Bounds on the charge dispersion of a superconducting island with Josephson energy 30 cos φ + 15 cos 2φ − 25 cos 4φ

A superconducting island has H = 4(n − g)² + V in units of its charging energy e²/2C, with V = 30 cos φ + 15 cos 2φ − 25 cos 4φ. The phase φ has period 2π, and n = −i d/dφ counts Cooper pairs, with no cut-off. The offset charge is g. Bound the charge dispersion, Δ, which is the ground energy at g = ½ minus that at g = 0.

Bounds, including derived ones, are rounded outwards (lower ones down, upper ones up). The relative width of Δ's interval comes from the printed numbers.

Gauging g away makes ψ periodic at g = 0 and antiperiodic at g = ½. Let E₀ be the lowest periodic level, and E₊ and E₋ the lowest even and odd antiperiodic ones, so that Δ = min(E₊, E₋) − E₀. In z = cos φ, V = −200z⁴ + 230z² + 30z − 40. Each of these states has the sign of a known function G, so μₜ = ∫zᵗ Gψ dφ are moments of a positive measure (Handy and Bessis). Write (H − E)Gh = GR, with primes for d/dz. Then ∫GRψ = 0 for h = zᵗ is their recursion, and their Hankel minors are nonnegative.
For E₀, with G = 1 and μ₀ = 1:
  R = (4z² − 4)h″ + 4zh′ + (−200z⁴ + 230z² + 30z − 40 − E)h
  −200μₜ₊₄ + 230μₜ₊₂ + 30μₜ₊₁ + [4(t² − 10) − E]μₜ − 4t(t − 1)μₜ₋₂ = 0
  μ₄ = −0.2 − 0.005E + 0.15μ₁ + 1.15μ₂
  μ₅ = −0.18μ₁ − 0.005Eμ₁ + 0.15μ₂ + 1.15μ₃
  μ₆ = (−1080 − 23E + 690μ₁ + 4810μ₂ − 20Eμ₂ + 600μ₃)/4000
  μ₂μ₄ − μ₃² = −0.2μ₂ − 0.005Eμ₂ + 0.15μ₁μ₂ + 1.15μ₂² − μ₃² ≥ 0
For E₊, with G = cos(φ/2) and μ₀ = 1:
  R = (4z² − 4)h″ + (8z − 4)h′ + (−200z⁴ + 230z² + 30z − 39 − E)h
  −200μₜ₊₄ + 230μₜ₊₂ + 30μₜ₊₁ + [(4t² + 4t − 39) − E]μₜ − 4tμₜ₋₁ − 4t(t − 1)μₜ₋₂ = 0
  μ₄ = −0.195 − 0.005E + 0.15μ₁ + 1.15μ₂
  μ₅ = −0.02 − 0.155μ₁ − 0.005Eμ₁ + 0.15μ₂ + 1.15μ₃
  μ₆ = (−1057 − 23E + 530μ₁ + 4990μ₂ − 20Eμ₂ + 600μ₃)/4000
  μ₂μ₄ − μ₃² = −0.195μ₂ − 0.005Eμ₂ + 0.15μ₁μ₂ + 1.15μ₂² − μ₃² ≥ 0
For E₋, with G = sin(φ/2) and μ₀ = 1:
  R = (4z² − 4)h″ + (8z + 4)h′ + (−200z⁴ + 230z² + 30z − 39 − E)h
  −200μₜ₊₄ + 230μₜ₊₂ + 30μₜ₊₁ + [(4t² + 4t − 39) − E]μₜ + 4tμₜ₋₁ − 4t(t − 1)μₜ₋₂ = 0
  μ₄ = −0.195 − 0.005E + 0.15μ₁ + 1.15μ₂
  μ₅ = 0.02 − 0.155μ₁ − 0.005Eμ₁ + 0.15μ₂ + 1.15μ₃
  μ₆ = (−1057 − 23E + 850μ₁ + 4990μ₂ − 20Eμ₂ + 600μ₃)/4000
  μ₂μ₄ − μ₃² = −0.195μ₂ − 0.005Eμ₂ + 0.15μ₁μ₂ + 1.15μ₂² − μ₃² ≥ 0

An h with R > 0 contradicts this, and so excludes E. For G = 1 and E = −19,
  h = −z⁸ + 1.8z⁶ + 0.8z⁵ − 1.8z⁴ − 0.66z³ + 0.95z² + 0.41z − 0.37
  h′ = −8z⁷ + 10.8z⁵ + 4z⁴ − 7.2z³ − 1.98z² + 1.9z + 0.41
  h″ = −56z⁶ + 54z⁴ + 16z³ − 21.6z² − 3.96z + 1.9
  R = 200z¹² − 590z¹⁰ − 190z⁹ + 539z⁸ + 370z⁷ − 134.6z⁶ − 224.6z⁵ − 20.7z⁴ + 48.9z³ + 8.85z² − 2.23z + 0.17
R is positive for −1 < z < 1, with minimum 0.034 at z ≈ −0.541. Here h changes sign at z ≈ 0.670. Kept only where h < 0, so that hR < 0, the test function is a trial state of energy below E, so E₀ < −19.
For G = sin(φ/2) and E = −20.3,
  h = z⁸ − 2.1z⁶ − 0.4z⁵ + 2.4z⁴ + 0.3z³ − 1.39z² − 0.2z + 0.5427
  h′ = 8z⁷ − 12.6z⁵ − 2z⁴ + 9.6z³ + 0.9z² − 2.78z − 0.2
  h″ = 56z⁶ − 63z⁴ − 8z³ + 28.8z² + 1.8z − 2.78
  R = −200z¹² + 650z¹⁰ + 110z⁹ − 693.7z⁸ − 183z⁷ + 280.47z⁶ + 90.08z⁵ − 28.12z⁴ − 8.51z³ − 0.146z² + 0.101z + 0.17151
R is positive for −1 < z < 1. As h > 0 too, the local energy E + R/h exceeds E, and E₋ > −20.3 (Barta).
The table has the best bounds found as more moments are used, each with an exactly checked h. Diagonalization guides the search for E.

moments up to | E₀ | E₊ | E₋ | Δ | seconds
z⁴ | [−41.1, 49.7] | [−40.1, 50.5] | [−40.1, 50.7] | ≤ 91.6 | 0.1
z⁶ | [−39.4, 6.0] | [−35.7, 13.2] | [−39.4, 5.8] | ≤ 45.2 | 0.1
z⁸ | [−24.3, −3.1] | [−22.1, 1.5] | [−23.6, −13.7] | ≤ 10.6 | 0.1
z¹⁰ | [−23.4, −16.0] | [−18.6, −12.9] | [−23.2, −16.3] | ≤ 7.1 | 0.1
z¹² | [−20.48, −19.3] | [−16.7, −15.0] | [−20.18, −19.77] | ≤ 0.71 | 0.2
z¹⁶ | [−20.016, −19.973] | [−15.920, −15.863] | [−19.9990, −19.989] | ≤ 0.027 | 0.2
z²⁰ | [−19.99552, −19.99475] | [−15.8908, −15.88980] | [−19.99456, −19.99441] | [0.00019, 0.00111] | 0.4
z²⁴ | [−19.9951393, −19.9951309] | [−15.890283, −15.8902724] | [−19.9944924, −19.9944910] | [0.0006385, 0.0006483] | 0.6
z²⁸ | [−19.995135088, −19.995135028] | [−15.890277361, −15.890277290] | [−19.994491744, −19.994491735] | [0.000643284, 0.000643353] | 0.9

The last interval for Δ has a width of 1.1×10⁻⁴ times its midpoint. At g = ½ the ground state is odd about φ = 0 in this gauge, and the first excitation energy lies in [4.104214374, 4.104214454].

The same method gives Δ as the capacitance is scaled, with V and the unit of energy kept. The factor 3 was not tried, as diagonalization gives too small a Δ there.

factor | Δ
0.5 | [0.018736, 0.018753]
1 | [0.000643284, 0.000643353]
2 | [0.000004233, 0.000004247]